The equation of state of the t–J model on the triangular necklace

Spin-½ electrons move on an infinite one-dimensional lattice with sites A, B and C in each cell, and the operators c are projected so that no site is doubly occupied. Each cell's bonds, with the far end's cell offset in brackets, are of three types:
  α (in triangles): A–B, A–C, with t = 1, J = 2
  β (in triangles): B–C, with t = 1, J = 2
  γ (backbone): A–A(1), with t = 0.5, J = 0.5
Coordination numbers are 4 for A, and 2 for B and C.

  H = Σ_bonds [−t T_ij + J(S_i·S_j − (1/4) n_i n_j)],

with T_ij = Σ_σ (c†_iσ c_jσ + h.c.), n_i = n_i↑ + n_i↓ and S_i the spin at i. Let e(n) be the ground-state energy per site at n electrons per site. What do bounds on it prove about the chemical potential, the charge gap at n = 1/3 and phase separation?

Bounds are rounded outwards (lower ones down, upper ones up), the lines' intercepts down and trial values Φ up. Percentages come from the printed numbers.

Lower bounds come from Anderson's argument. In a symmetry-averaged state equivalent terms have equal means, so one cell of H − μ Σ n_i has the same mean as any cluster operator h with the same total coefficient for each type of term. That mean is at least the lowest level of h over all particle numbers. The equivalent sites are B ~ C. The coefficients are optimized on the sites A0 A1 B1 C1 A2, and then on A0 B0 C0 A1 B1 C1 A2 B2 C2 A3, there with T_ij and S_i·S_j allowed on further pairs, in 8 s a point. Sites are named by position, so B1 is site B of cell 1. Upper bounds are from matrix-product states of bond dimension up to 56. The gap between the two is given relative to the energy that the upper bound gains over uncorrelated sites, filled at random.

At n = 1/3, with sites numbered from 1 as listed, the coefficients on five sites, at μ = −2.25, round to
  h = −2(T_23 + T_24)/2 − T_34 − 0.5(T_12 + T_25)/2 + 4(S_2·S_3 + S_2·S_4)/2 + 2 S_3·S_4 + 0.5(S_1·S_2 + S_2·S_5)/2 − (n_2 n_3 + n_2 n_4)/2 − 0.5 n_3 n_4 − 0.125(n_1 n_2 + n_2 n_5)/2 + 0.35(n_1 + n_5)/2 + 1.9 n_2 + 4.5(n_3 + n_4)/2.
With 0, 1, 2, … electrons the lowest levels are about 0.00, −0.083, −0.083, 0.15, 0.50, 3.37. The proved minimum gives e ≥ [−0.0835 − 2.25]/3 ≥ −0.7779. A separate certificate, not shown, has less rounded coefficients, and its own minimum over all particle numbers gives −0.7777.

The table's other lower bounds, including all those on 10 sites, come from separate certificates that are not shown. Unless stated otherwise, what follows uses the better lower bound in each row. Each certificate holds at every density, as a line of slope μ below e(n).
n | lower bound, 5 sites | lower bound, 10 sites | upper bound | uncorrelated sites | gap | the better bound's line
1/9 | −0.2683 | −0.2669 | −0.2633 | −0.0067 | 1.4% | −0.0085 − 2.326n
1/6 | −0.4024 | −0.3960 | −0.3889 | −0.0150 | 1.9% | −0.0092 − 2.321n
1/3 | −0.7777 | −0.7446 | −0.7383 | −0.0602 | 0.93% | −0.0903 − 1.963n
1/2 | −1.1021 | −1.0611 | −1.0574 | −0.1354 | 0.40% | −0.1516 − 1.819n
2/3 | −1.3645 | −1.3637 | −1.3634 | −0.2407 | 0.027% | −0.3224 − 1.562n
7/9 | −1.3298 | −1.2944 | −1.2905 | −0.3277 | 0.41% | −1.7868 + 0.633n
5/6 | −1.2899 | −1.2590 | −1.2522 | −0.3762 | 0.78% | −1.7957 + 0.644n
Exactly, e(0) = 0.

Since e is convex, its slopes on either side of n lie between those of any chords to a lower and a higher density. The best chords give:
  n = 1/9: μ ≥ (−0.2669 − 0)/(1/9) ≥ −2.41 and μ ≤ (−0.3889 + 0.2669)/(1/18) ≤ −2.19
  n = 1/6: μ ≥ (−0.3960 − 0)/(1/6) ≥ −2.38 and μ ≤ (−0.7383 + 0.3960)/(1/6) ≤ −2.05
  n = 1/3: μ ≥ (−0.7446 + 0.3889)/(1/6) ≥ −2.14 and μ ≤ (−1.0574 + 0.7446)/(1/6) ≤ −1.87
  n = 1/2: μ ≥ (−1.0611 + 0.7383)/(1/6) ≥ −1.94 and μ ≤ (−1.3634 + 1.0611)/(1/6) ≤ −1.81
  n = 2/3: μ ≥ (−1.3637 + 1.0574)/(1/6) ≥ −1.84 and μ ≤ (−1.2905 + 1.3637)/(1/9) ≤ 0.66
  n = 7/9: μ ≥ (−1.2944 + 1.3634)/(1/9) ≥ 0.62 and μ ≤ (−1.2522 + 1.2944)/(1/18) ≤ 0.76
  n = 5/6: μ ≥ (−1.2590 + 1.3634)/(1/6) ≥ 0.62
The charge gap at n = 1/3, the jump of the slope, is at most −1.87 + 2.14 = 0.27. Chords cannot show that it is positive.

If two densities coexist, e is linear between them. That rules out these pairs, and any that enclose them:
  1/9 and 1/3: mixed with weights 3/4 and 1/4, they have energy at least −0.3864, but e(1/6) ≤ −0.3889;
  1/6 and 1/2: mixed with weights 1/2 and 1/2, they have energy at least −0.7286, but e(1/3) ≤ −0.7383;
  1/3 and 2/3: mixed with weights 1/2 and 1/2, they have energy at least −1.0542, but e(1/2) ≤ −1.0574;
  1/2 and 7/9: mixed with weights 2/5 and 3/5, they have energy at least −1.2011, but e(2/3) ≤ −1.3634.

At a given μ the density minimizes e − μn. A line a + sn and a trial value Φ of e − μn then require a + (s − μ)n ≤ Φ.
  At μ = −1.7 the state with n = 2/3 reaches −0.2300, so n ≥ (−0.2300 + 0.1516)/(−1.819 + 1.7) ≥ 0.65 and n ≤ (−0.2300 + 1.7868)/(0.633 + 1.7) ≤ 0.67.
  At μ = −1.1 the state with n = 2/3 reaches −0.6300, so n ≥ (−0.6300 + 0.3224)/(−1.562 + 1.1) ≥ 0.66 and n ≤ (−0.6300 + 1.7868)/(0.633 + 1.1) ≤ 0.67.
  At μ = −0.5 the state with n = 2/3 reaches −1.0300, so n ≥ (−1.0300 + 0.3224)/(−1.562 + 0.5) ≥ 0.66 and n ≤ (−1.0300 + 1.7868)/(0.633 + 0.5) ≤ 0.67.
  At μ = 0 the state with n = 2/3 reaches −1.3634, so n ≥ (−1.3634 + 0.3224)/(−1.562) ≥ 0.66 and n ≤ (−1.3634 + 1.7868)/0.633 ≤ 0.67.